Gap of a valence-bond solid of spins 3/2 and 2

An infinite chain repeats the sites A, B, C, D, E, of spins 3/2, 3/2, 2, 2, 2. H = Σhᵢ has P(3) on AB, P(5/2) + 2P(7/2) on BC, P(3) + 2P(4) on CD, P(3) + 2P(4) on DE and P(5/2) + 2P(7/2) on EA, where P(J) projects two neighbours on total spin J. Bound the bulk gap Δ.

All bounds are rounded outwards (lower ones down, upper ones up). The percentage width comes from the printed bounds, as does the percentage after “at least”, which is rounded down.

The ground state Ω has n = 1, 2, 2, 2, 2 spin-½ singlets on AB, BC, CD, DE, EA, which caps J at 2, 3/2, 2, 2, 3/2, and is unique by the AKLT argument. With x = Sᵢ·Sᵢ₊₁:
AB: J = 0, 1, 2, 3 has x = −15/4, −11/4, −3/4, 9/4, so h = (4x + 15)(4x + 11)(4x + 3)/5760
BC, EA: J = 1/2, 3/2, 5/2, 7/2 has x = −9/2, −3, −1/2, 3, so h = −(2x + 9)(x + 3)(5x − 29)/630
CD, DE: J = 0, 1, 2, 3, 4 has x = −6, −5, −3, 0, 4, so h = −(x + 6)(x + 5)(x + 3)(5x − 28)/2520

Upper bounds. The single mode ΣuᵢSᵢᶻΩ is orthogonal to Ω. Sᵢᶻ raises a bond's total spin J by at most 1, so the bond costs K|uᵢ − uᵢ₊₁|², with K the product of the top J's probability, the mean squared matrix element and the first penalty. Correlations are ⟨SᵢᶻSⱼᶻ⟩ = (Sᵢ+1)(Sⱼ+1)/3 times −n/(n+2) for each bond between.
bond | J: probability | squared element | K | −n/(n+2)
AB | 0: 1/6, 1: 5/12, 2: 5/12 | 2 → 3: 7/20 | 7/48 | −1/3
BC | 1/2: 1/2, 3/2: 1/2 | 3/2 → 5/2: 7/10 | 7/20 | −1/2
CD | 0: 1/5, 1: 9/20, 2: 7/20 | 2 → 3: 4/5 | 7/25 | −1/2
DE | 0: 1/5, 1: 9/20, 2: 7/20 | 2 → 3: 4/5 | 7/25 | −1/2
EA | 1/2: 1/2, 3/2: 1/2 | 3/2 → 5/2: 7/10 | 7/20 | −1/2
For uᵢ = (−1)ⁱ a cell has energy 1687/300 and squared norm 1473/47, so Δ ≤ 0.180. Multiplying uᵢ by 2, 2, 1, 3, 1 on A, B, C, D, E changes these to 2639/150 and 4712/47, so Δ ≤ 0.176. Optimizing a plane wave that alters Ω's matrix-product tensors on 1, 2, 3 sites (25, 107, 425 parameters, 0.8 s) gives Δ ≤ 0.176, 0.1458, 0.1440 at a phase per cell of π. On 2 sites, waves with Sᶻ = 0, 1, 2 give 0.1458, 0.1458, 0.409.

On three sites the penalized spins of the two bonds overlap by 6j symbols. The lowest sectors of h₁ + h₂ with several states in which both bonds can be penalized:
sites | total spin | bond spins | overlaps | least nonzero level
ABC | 1 | 3 × 5/2 | [[√2/10]] | 50E² − 100E + 49 = 0, E = (10 − √2)/10
ABC | 2 | 3 × 5/2,7/2 | [[3√21/35,√7/35]] | 175E³ − 700E² + 846E − 294 = 0, E = 0.6031
ABC | 3 | 3 × 5/2,7/2 | [[9√7/35,√70/35]] | 175E³ − 700E² + 774E − 168 = 0, E = 0.2855
BCD | 3/2 | 5/2,7/2 × 3 | [[3√21/35], [√7/35]] | 175E³ − 700E² + 846E − 294 = 0, E = 0.6031
BCD | 5/2 | 5/2,7/2 × 3,4 | [[13√14/70,3√30/70], [3√42/70,√10/70]] | 12250E⁴ − 73500E³ + 149995E² − 113420E + 18816 = 0, E = 0.2265
BCD | 7/2 | 5/2,7/2 × 3,4 | [[2√105/35,4/7], [√70/14,√6/14]] | 245E³ − 1470E² + 2736E − 1539 = 0, E = 1.057
CDE | 1 | 3 × 3 | [[1/5]] | 4/5
CDE | 2 | 3,4 × 3,4 | [[1/2,3√7/70], [3√7/70,1/70]] | (350E² − 865E + 336)(350E² − 1235E + 1056) = 0, E = 0.4827
CDE | 3 | 3,4 × 3,4 | [[7/10,√21/14], [√21/14,1/14]] | (70E² − 151E + 24)(70E² − 269E + 240) = 0, E = 0.1728
EAB has the same least levels as ABC.
DEA has the same least levels as BCD.
Over all sectors, listed or not, the nonzero levels are at least 0.2855 on ABC and EAB; 0.2264 on BCD and DEA; 0.1727 on CDE. As H² ≥ Σ(hᵢ + hᵢ₊₁)² − Σhᵢ², and h² is at most its largest weight times h, H² ≥ γH holds with γ, set by CD, equal to 0.2264 + 0.1727 − 2, which is not positive.

Lower bounds. Let εₘ be the least nonzero level of m consecutive terms with open ends. Terms more than 1 apart commute, so their products are ≥ 0, and ‖h‖ ≤ 2. Squaring the block and adding its translates, as Knabe did, then gives Δ ≥ (mεₘ − 2)/(m − 1), which no length below makes positive. More flexibly, a semidefinite program makes Σᵢⱼhᵢhⱼ/(m − |i − j|) − γΣhᵢ/m + Y⊗1 − 1⊗Y ≥ 0 on the block, where Y acts on the excited states of m − 1 terms, within each total spin. Over all translates Y cancels and only distant products are missing, so H² ≥ γH and Δ ≥ γ.
m | largest matrix | εₘ ≥ | its total spin and sites | unknowns in Y | γ | seconds
2 | 5 | 0.1727 | 3, CDE | 9 | fails (≈ −0.58) | 0.07
3 | 15 | 0.1741 | 3/2, BCDE | 125 | 0.0388 | 0.4
4 | 52 | 0.1665 | 2, BCDEA | 1737 | 0.1363 | 3
5 | 216 | 0.1681 | 5/2, ABCDEA | – | not run | 0.6

What mattered at m = 4. Each version of that inequality is limited by a worst block state (uncertified), whose products at distance 0, 1, … add up to about the best γ, in units of its energy. With Y = 0 it has 16, 34, 34, 16% of its energy on successive terms (averaged over degenerate states), whereas Y forces equal shares, on average over where the block starts.
version | % of its energy in the leading parts of h | products by distance | γ
Y = 0 | CD(3): 33, DE(3): 33, BC(5/2): 11, EA(5/2): 11, the rest: 12 | 1.037, −1.250, 0.154, 0.002 | none
no products beyond distance 1 | CD(3): 25, DE(3): 25, BC(5/2): 16, EA(5/2): 16, the rest: 17 (100% in all before rounding) | 1.053, −1.194 | none
full | CD(3): 27, DE(3): 27, BC(5/2): 16, EA(5/2): 16, the rest: 14 | 1.025, −1.026, 0.133, 0.003 | 0.1363

So 0.1363 ≤ Δ ≤ 0.1440, a width of 5.3% of the upper bound. The bound from the best explicit u above is too high by at least 22%.